Positive operators on two qubits: is AB + BA ≥ 0?

X, Y, Z are Pauli matrices, and a string is a product of them. Show that A and B are nonnegative, and decide whether AB + BA ≥ 0, as it would be for numbers.
  (a) A = 7 − 2X₁ − 4Z₁ + X₂; B = 5 + 4X₁ + X₁Z₂
  (b) A = 7 + 3X₁ − Z₁ − 2X₂; B = 2 − X₁ − X₁Z₂
  (c) A = 4 + X₁ + Z₁ − 2X₂; B = 6 − 3X₁ + 3X₁Z₂
  (d) A = 6 + X₁ + 4Z₁ − X₂; B = 7 − 4X₁ − 2X₁Z₂

Bounds are rounded outwards (lower ones down, upper ones up).

(a) A sum Σ aP of mutually anticommuting strings squares to Σ a², so it is at least −√(Σ a²). Splitting the terms into such groups,
  −2X₁ − 4Z₁ ≥ −√(4 + 16) = −2√5
  X₂ ≥ −1
and A ≥ 6 − 2√5 ≥ 1.52. Likewise
  4X₁ + X₁Z₂ ≥ −5 (term by term)
and B ≥ 0. If A and B commuted, that would settle it. But AB − BA = −32iY₁ − 8iY₁Z₂ − 2iX₁Y₂.

Anticommuting pairs drop out of the symmetric product: AB + BA = 54 − 4Z₂ + 36X₁ − 40Z₁ + 8X₁X₂ + 10X₂ + 14X₁Z₂. The question is whether M = AB + BA = 54 + 2H is nonnegative, where H = −2Z₂ + 18X₁ − 20Z₁ + 4X₁X₂ + 5X₂ + 7X₁Z₂.

Take the state (unnormalized, with Z = 1 on ↑):
  6|↑↑⟩ − |↑↓⟩ − 3|↓↑⟩ on sites 1 and 2, with ⟨X₁⟩ = ⟨X₁Z₂⟩ = −18/23, ⟨Z₁⟩ = 14/23, ⟨X₂⟩ = −6/23, ⟨Z₂⟩ = 22/23, ⟨X₁X₂⟩ = 3/23
This gives ⟨H⟩ = −2·(22/23) + 18·(−18/23) − 20·(14/23) + 4·(3/23) + 5·(−6/23) + 7·(−18/23) = −792/23 ≤ −34.4347. Then ⟨M⟩ = 54 + 2·(−792/23) = −342/23 ≤ −14.8695, so the inequality is false. M's least eigenvalue (uncertified) is about −15.000.

(b) Grouping the terms,
  3X₁ − Z₁ ≥ −√(9 + 1) = −√10
  −2X₂ ≥ −2
and A ≥ 5 − √10 ≥ 1.83. Likewise
  −X₁ − X₁Z₂ ≥ −2 (term by term)
and B ≥ 0. But AB − BA = 2iY₁ + 2iY₁Z₂ − 4iX₁Y₂.

Now AB + BA = 22 − 6Z₂ − 2X₁ − 4Z₁ + 4X₁X₂ − 8X₂ − 14X₁Z₂. The question is whether M = AB + BA = 22 + 2H is nonnegative, where H = −3Z₂ − X₁ − 2Z₁ + 2X₁X₂ − 4X₂ − 7X₁Z₂.

Take the state:
  4|↑↑⟩ + |↑↓⟩ + 3|↓↑⟩ on sites 1 and 2, with ⟨X₁⟩ = ⟨Z₂⟩ = ⟨X₁Z₂⟩ = 12/13, ⟨Z₁⟩ = ⟨X₂⟩ = 4/13, ⟨X₁X₂⟩ = 3/13
This gives ⟨H⟩ = −3·(12/13) − 12/13 − 2·(4/13) + 2·(3/13) − 4·(4/13) − 7·(12/13) = −150/13 ≤ −11.5384. Then ⟨M⟩ = 22 + 2·(−150/13) = −14/13 ≤ −1.0769, so the inequality is false. M's least eigenvalue is about −1.144.

(c) Grouping the terms,
  X₁ + Z₁ ≥ −√(1 + 1) = −√2
  −2X₂ ≥ −2
and A ≥ 2 − √2 ≥ 0.58. Likewise
  −3X₁ + 3X₁Z₂ ≥ −6 (term by term)
and B ≥ 0. But AB − BA = −6iY₁ + 6iY₁Z₂ + 12iX₁Y₂.

Now AB + BA = 42 + 6Z₂ − 12X₁ + 12Z₁ + 12X₁X₂ − 24X₂ + 24X₁Z₂. The question is whether M = AB + BA = 42 + 6H is nonnegative, where H = Z₂ − 2X₁ + 2Z₁ + 2X₁X₂ − 4X₂ + 4X₁Z₂.

Take the state:
  3|↑↓⟩ + 2|↓↑⟩ + 5|↓↓⟩ on sites 1 and 2, with ⟨X₁⟩ = 15/19, ⟨Z₁⟩ = −10/19, ⟨X₂⟩ = 10/19, ⟨Z₂⟩ = ⟨X₁Z₂⟩ = −15/19, ⟨X₁X₂⟩ = 6/19
This gives ⟨H⟩ = −15/19 − 2·(15/19) + 2·(−10/19) + 2·(6/19) − 4·(10/19) + 4·(−15/19) = −153/19 ≤ −8.0526. Then ⟨M⟩ = 42 + 6·(−153/19) = −120/19 ≤ −6.3157, so the inequality is false. M's least eigenvalue is about −6.475.

(d) Grouping the terms,
  X₁ + 4Z₁ ≥ −√(1 + 16) = −√17
  −X₂ ≥ −1
and A ≥ 5 − √17 ≥ 0.87. Likewise
  −4X₁ − 2X₁Z₂ ≥ −6 (term by term)
and B ≥ 1. But AB − BA = −32iY₁ − 16iY₁Z₂ − 4iX₁Y₂.

Now AB + BA = 76 − 4Z₂ − 34X₁ + 56Z₁ + 8X₁X₂ − 14X₂ − 24X₁Z₂. The question is whether M = AB + BA = 76 + 2H is nonnegative, where H = −2Z₂ − 17X₁ + 28Z₁ + 4X₁X₂ − 7X₂ − 12X₁Z₂.

Take the state:
  3|↑↑⟩ + 7|↓↑⟩ + 2|↓↓⟩ on sites 1 and 2, with ⟨X₁⟩ = ⟨X₁Z₂⟩ = 21/31, ⟨Z₁⟩ = −22/31, ⟨X₂⟩ = 14/31, ⟨Z₂⟩ = 27/31, ⟨X₁X₂⟩ = 6/31
This gives ⟨H⟩ = −2·(27/31) − 17·(21/31) + 28·(−22/31) + 4·(6/31) − 7·(14/31) − 12·(21/31) = −1353/31 ≤ −43.6451. Then ⟨M⟩ = 76 + 2·(−1353/31) = −350/31 ≤ −11.2903, so the inequality is false. M's least eigenvalue is about −11.395.